Extinction rate of a population with infection, hopping and death by isolation

Each site of an infinite chain is empty (0) or holds a particle (1). Strings of adjacent sites change as follows:
1 → 0 at rate 1
10 → 11 and 01 → 11 at rate 0.5 each
10 → 01 and 01 → 10 at rate 1 each
010 → 000 at rate 0.75
Bound the gap α above the empty state: the supremum of the rates at which the mean particle number decays exponentially from every finite start.

Bounds are rounded outwards (lower ones down, upper ones up). Percentages come from the printed bounds.

Let [w] count the occurrences of a pattern w, with * for any site, and let a prime denote the expected rate of change. Empty sites can be eliminated, as in [10] = [1] − [11]. Then
[1]′ = −0.75[1] + 0.5[11] − 0.75[111]
[11]′ = [1] − 5[11] + 3[1*1] − [111]
[111]′ = [11] + [1*1] − 7[111] + 1.5[1*11] + 1.5[11*1] − [1111]

Lower bounds. These equations need not close. It is enough to find a combination F, at least a multiple of the particle number, with F′ ≤ −γF in every finite configuration; then α ≥ γ.
- F = [1] has F′ = −0.75[1] + 0.5[11] − 0.75[111]. On the configurations 1, 11, 101, 111, 1001, 1011, 1101, 1111, −F′/F is 0.75, 0.50, 0.75, 0.67, 0.75, 0.58, 0.58, 0.75. In general −F′ − 0.5F = 0.25[010] + 0.5[111] ≥ 0, so α ≥ 0.5.
- F = 15[1] + [11] − 2[111] = 14[1] + [01] + 2[011] has F′ = −10.25[1] + 0.5[11] + [1*1] + 1.75[111] − 3[1*11] − 3[11*1] + 2[1111]. On the configurations 1, 11, 101, 111, 1001, 1011, 1101, 1111, −F′/F is 0.68, 0.65, 0.65, 0.60, 0.68, 0.70, 0.70, 0.64. In general −F′ − 0.6F = 0.25[101] + 1.25[0010] + 1.4[0110] + 1.75[1011] + 3[1101] + 2.6[1111] ≥ 0, so α ≥ 0.6.

Upper bounds. Ending the process once its particles span more than 3 sites only speeds the decay. The shapes 1, 11, 101, 111 then have the generator G = [[−2.75,1,0,0], [2,−5,2,1], [3.5,2,−9.5,1], [0,2,1,−6]]. The vector f = (19, 24, 16, 14) has −Gf = (28.25, 36, 23.5, 20) ≤ 1.50f, so α ≤ 1.50. Widths 2, 4, 6, 9, 12 with f optimized give 2.07, 1.17, 0.860, 0.714, 0.675 (the last in 4 s).

An F with F′ ≥ −γF likewise gives α ≤ γ. Linear programs over the patterns up to each length, verified in integers, give:
length | α ≥ | α ≤ | seconds
1 | 0.500 | 1.00 | 0.2
2 | 0.500 | 0.948 | 0.2
3 | 0.623 | 0.768 | 0.2
4 | 0.652 | 0.710 | 0.2
5 | 0.6585 | 0.685 | 0.3
6 | 0.6595 | 0.674 | 0.7
8 | 0.6600 | 0.6645 | 11

So 0.6600 ≤ α ≤ 0.6645, a width of 0.68% of the upper bound. Counts of single sites reach 75% of the upper bound.